Mean-field theory and entanglement in the XXZ model on an open chain of three sites

Each site has a spin ½ with Pauli matrices X, Y, Z, and a string is a product of these. Is the lowest energy of a product of single-site states also a lower bound on the lowest eigenvalue E₀?
  (a) H = −2X₁X₂ − 2Y₁Y₂ − 2X₂X₃ − 2Y₂Y₃ + 3Z₁Z₂ + 3Z₂Z₃
  (b) H = −X₁X₂ − Y₁Y₂ − X₂X₃ − Y₂Y₃ + Z₁Z₂ + Z₂Z₃
  (c) H = −3X₁X₂ − 3Y₁Y₂ − 3X₂X₃ − 3Y₂Y₃ + 2Z₁Z₂ + 2Z₂Z₃

Bounds are rounded outwards (lower ones down, upper ones up). Percentages come from the rounded numbers as printed.

(a) Such a product, with Bloch vectors (xᵢ, yᵢ, zᵢ), has the energy E = −2x₁x₂ − 2y₁y₂ − 2x₂x₃ − 2y₂y₃ + 3z₁z₂ + 3z₂z₃. Each vector has length at most 1, so with one Lagrange multiplier for each site,
  L = 3(x₁² + y₁² + z₁²) + 6(x₂² + y₂² + z₂²) + 3(x₃² + y₃² + z₃²) ≤ 12,
and completing the squares gives
  2E + L = 3(z₁ + z₂)² + 3(z₂ + z₃)² + (1/3)(3x₁ − 2x₂)² + (1/3)(−2x₂ + 3x₃)² + (10/3)x₂² + (1/3)(3y₁ − 2y₂)² + (1/3)(−2y₂ + 3y₃)² + (10/3)y₂².
So every product of single-site states, and every mixture of them, has E ≥ −6.

Now allow entanglement, and take the state (unnormalized, with Z = 1 on ↑):
  2|↑↑↓⟩ + 5|↑↓↑⟩ + |↑↓↓⟩ + 2|↓↑↑⟩ + 2|↓↑↓⟩ + |↓↓↑⟩ on sites 1, 2 and 3, with ⟨X₁X₂⟩ = ⟨Y₁Y₂⟩ = ⟨X₂X₃⟩ = ⟨Y₂Y₃⟩ = 8/13, ⟨Z₁Z₂⟩ = ⟨Z₂Z₃⟩ = −29/39
This gives ⟨H⟩ = −2·(8/13) − 2·(8/13) − 2·(8/13) − 2·(8/13) + 3·(−29/39) + 3·(−29/39) = −122/13 ≤ −9.3846. That is 56% deeper than the bound on products. So mean-field theory gives no lower bound, and every ground state is entangled.

On any set of mutually anticommuting strings P, Σ⟨P⟩² ≤ 1, because the operator Σ⟨P⟩P has the mean Σ⟨P⟩² and squares to that same number. These inequalities can be added with weights. The weighted sets
  1 × {Y₁Y₂, X₂X₃}
  1 × {X₂X₃, Z₁Z₂}
  2 × {X₁X₂, Z₂Z₃}
  1 × {Y₁Y₂, Z₂Z₃}
  2 × {Y₂Y₃, Z₁Z₂}
add up to 2⟨X₁X₂⟩² + 2⟨Y₁Y₂⟩² + 2⟨X₂X₃⟩² + 2⟨Y₂Y₃⟩² + 3⟨Z₁Z₂⟩² + 3⟨Z₂Z₃⟩² ≤ 7. By Cauchy–Schwarz, with each squared coupling divided by its coefficient in that sum,
  ⟨H⟩² ≤ 7·(4/2 + 4/2 + 4/2 + 4/2 + 9/3 + 9/3) = 98,
so all states have ⟨H⟩ ≥ −7√2 ≥ −9.8995.

Hence −9.8995 ≤ E₀ ≤ −9.3846, a gap of 5.5% of the trial energy's depth below the spectrum's mean (at 0). Numerically (uncertified) E₀ ≈ −9.4031, so the lower bound has 96% of the slack.

(b) Here E = −x₁x₂ − y₁y₂ − x₂x₃ − y₂y₃ + z₁z₂ + z₂z₃. With
  L = (x₁² + y₁² + z₁²) + 2(x₂² + y₂² + z₂²) + (x₃² + y₃² + z₃²) ≤ 4,
we have
  2E + L = (x₁ − x₂)² + (x₂ − x₃)² + (y₁ − y₂)² + (y₂ − y₃)² + (z₁ + z₂)² + (z₂ + z₃)².
So every product of single-site states has E ≥ −2.

Now allow entanglement, and take the state:
  2|↑↑↓⟩ + 4|↑↓↑⟩ − |↑↓↓⟩ + 2|↓↑↑⟩ − 2|↓↑↓⟩ − |↓↓↑⟩ on sites 1, 2 and 3, with ⟨X₁X₂⟩ = ⟨Y₁Y₂⟩ = ⟨X₂X₃⟩ = ⟨Y₂Y₃⟩ = 2/3, ⟨Z₁Z₂⟩ = ⟨Z₂Z₃⟩ = −2/3
This gives ⟨H⟩ = −2/3 − 2/3 − 2/3 − 2/3 − 2/3 − 2/3 = −4. That is 100% deeper than the bound on products, so the ground state is entangled.

The weighted sets
  1 × {Y₁Y₂, X₂X₃}
  1 × {X₁X₂, Z₂Z₃}
  1 × {Y₂Y₃, Z₁Z₂}
add up to ⟨X₁X₂⟩² + ⟨Y₁Y₂⟩² + ⟨X₂X₃⟩² + ⟨Y₂Y₃⟩² + ⟨Z₁Z₂⟩² + ⟨Z₂Z₃⟩² ≤ 3. By Cauchy–Schwarz,
  ⟨H⟩² ≤ 3·(1 + 1 + 1 + 1 + 1 + 1) = 18,
so all states have ⟨H⟩ ≥ −3√2 ≥ −4.2427.

Hence −4.2427 ≤ E₀ ≤ −4, a gap of 6.1% of the trial energy's depth below the spectrum's mean (at 0). Numerically E₀ ≈ −4.0000, so the lower bound has all of the slack.

(c) Here E = −3x₁x₂ − 3y₁y₂ − 3x₂x₃ − 3y₂y₃ + 2z₁z₂ + 2z₂z₃. With
  L = 3(x₁² + y₁² + z₁²) + 6(x₂² + y₂² + z₂²) + 3(x₃² + y₃² + z₃²) ≤ 12,
we have
  2E + L = 3(x₁ − x₂)² + 3(x₂ − x₃)² + 3(y₁ − y₂)² + 3(y₂ − y₃)² + (1/3)(3z₁ + 2z₂)² + (1/3)(2z₂ + 3z₃)² + (10/3)z₂².
So every product of single-site states has E ≥ −6.

Now allow entanglement, and take the state:
  3|↑↑↓⟩ + 5|↑↓↑⟩ + 4|↑↓↓⟩ + 3|↓↑↑⟩ + 7|↓↑↓⟩ + 4|↓↓↑⟩ on sites 1, 2 and 3, with ⟨X₁X₂⟩ = ⟨Y₁Y₂⟩ = ⟨X₂X₃⟩ = ⟨Y₂Y₃⟩ = 43/62, ⟨Z₁Z₂⟩ = ⟨Z₂Z₃⟩ = −37/62
This gives ⟨H⟩ = −3·(43/62) − 3·(43/62) − 3·(43/62) − 3·(43/62) + 2·(−37/62) + 2·(−37/62) = −332/31 ≤ −10.7096. That is 78% deeper than the bound on products, so the ground state is entangled.

The weighted sets
  3 × {Y₁Y₂, X₂X₃}
  2 × {X₁X₂, Z₂Z₃}
  1 × {X₁X₂, Y₂Y₃}
  2 × {Y₂Y₃, Z₁Z₂}
add up to 3⟨X₁X₂⟩² + 3⟨Y₁Y₂⟩² + 3⟨X₂X₃⟩² + 3⟨Y₂Y₃⟩² + 2⟨Z₁Z₂⟩² + 2⟨Z₂Z₃⟩² ≤ 8. By Cauchy–Schwarz,
  ⟨H⟩² ≤ 8·(9/3 + 9/3 + 9/3 + 9/3 + 4/2 + 4/2) = 128,
so all states have ⟨H⟩ ≥ −8√2 ≥ −11.3138.

Hence −11.3138 ≤ E₀ ≤ −10.7096, a gap of 5.6% of the trial energy's depth below the spectrum's mean (at 0). Numerically E₀ ≈ −10.7178, so the lower bound has 99% of the slack.